Casimir bounds for spins 5/2 on a hexagonal bipyramid

All 8 sites have spin s = 5/2. H = Σ J Sᵢ·Sⱼ over 18 bonds:
J = 3 on 1–7, 1–8, 2–7, 2–8, 3–7, 3–8, 4–7, 4–8, 5–7, 5–8, 6–7, 6–8
J = −1 on 1–2, 1–6, 2–3, 3–4, 4–5, 5–6
Bound E₀, the lowest of its 1,679,616 energies, by splitting H into solvable pieces.

Bounds are rounded outwards (lower ones down, upper ones up). Gaps come from the printed bounds.

If H is a sum of pieces, E₀ is at least the sum of their lowest eigenvalues. S(A) sums the spins on the sites A, so S(A)² = Σ s(s+1) + 2Σ Sᵢ·Sⱼ. Two such spins of sizes a and b, coupled to c (written a ⊗ b → c), have S(A)·S(B) = [c(c+1) − a(a+1) − b(b+1)]/2. Images are under the 24 symmetries generated by (2 6)(3 5), (7 8) and (1 2 3 4 5 6).

Minimizing each bond, E₀ ≥ −6×(5/2)×(5/2) − 12×3×(5/2)×(5/2 + 1) = −352.5. That would need S₇·S(1…6) = −6×8.75 = −52.5, below its minimum −40.

A star is a site with some of its neighbours. A linear program shares the couplings among stars:
  3 S₇·S(1…6) ≥ −3×(5/2)×(15 + 1) = −120; likewise S₈·S(1…6)
  −S₁·S₂ ≥ −(5/2)×(5/2) = −6.25; likewise S₁·S₆, S₂·S₃, S₃·S₄, S₄·S₅ and S₅·S₆
So E₀ ≥ −2×120 − 6×6.25 = −277.5.

Any state's mean energy bounds E₀ from above. A collinear state with 7, 8 down satisfies every bond and gives −12×18.75 − 6×6.25 = −262.5. In a coupled state Sᵢ acts as gᵢS(A) (projection theorem), with g = 1 at first. Joining A to B adds the energy K times the product S(A)·S(B), where K = Σ J gᵢgⱼ over the bonds between them:
  Align S(1…6) to 15: g = 1/6, inner bonds −6×1×6.25 = −37.5.
  Align S(7,8) to 5: g = 1/2.
  S(1…6) with S(7,8), 15 ⊗ 5 → 10: product (110 − 240 − 30)/2 = −80, K = 12×3×(1/6)×(1/2) = 3, energy −240.
So E₀ ≤ −37.5 − 240 = −277.5, with S = 10.

method | certified E₀ | relative gap to −277.50
18 bonds | ≥ −352.50 | 27%
+ 180 stars | ≥ −277.50 | 0
SDP, ⟨O†O⟩ ≥ 0 for O linear in the spins (5 moments, <0.1 s) | ≥ −367.51 | 32%
SDP, O quadratic (44 moments, 0.1 s) | ≥ −277.501 | <0.001%
collinear | ≤ −262.50 | 5.4%
coupled | ≤ −277.50 | 0

The bounds meet: E₀ = −277.5 exactly, and the coupled state minimizes every piece of the last split at once.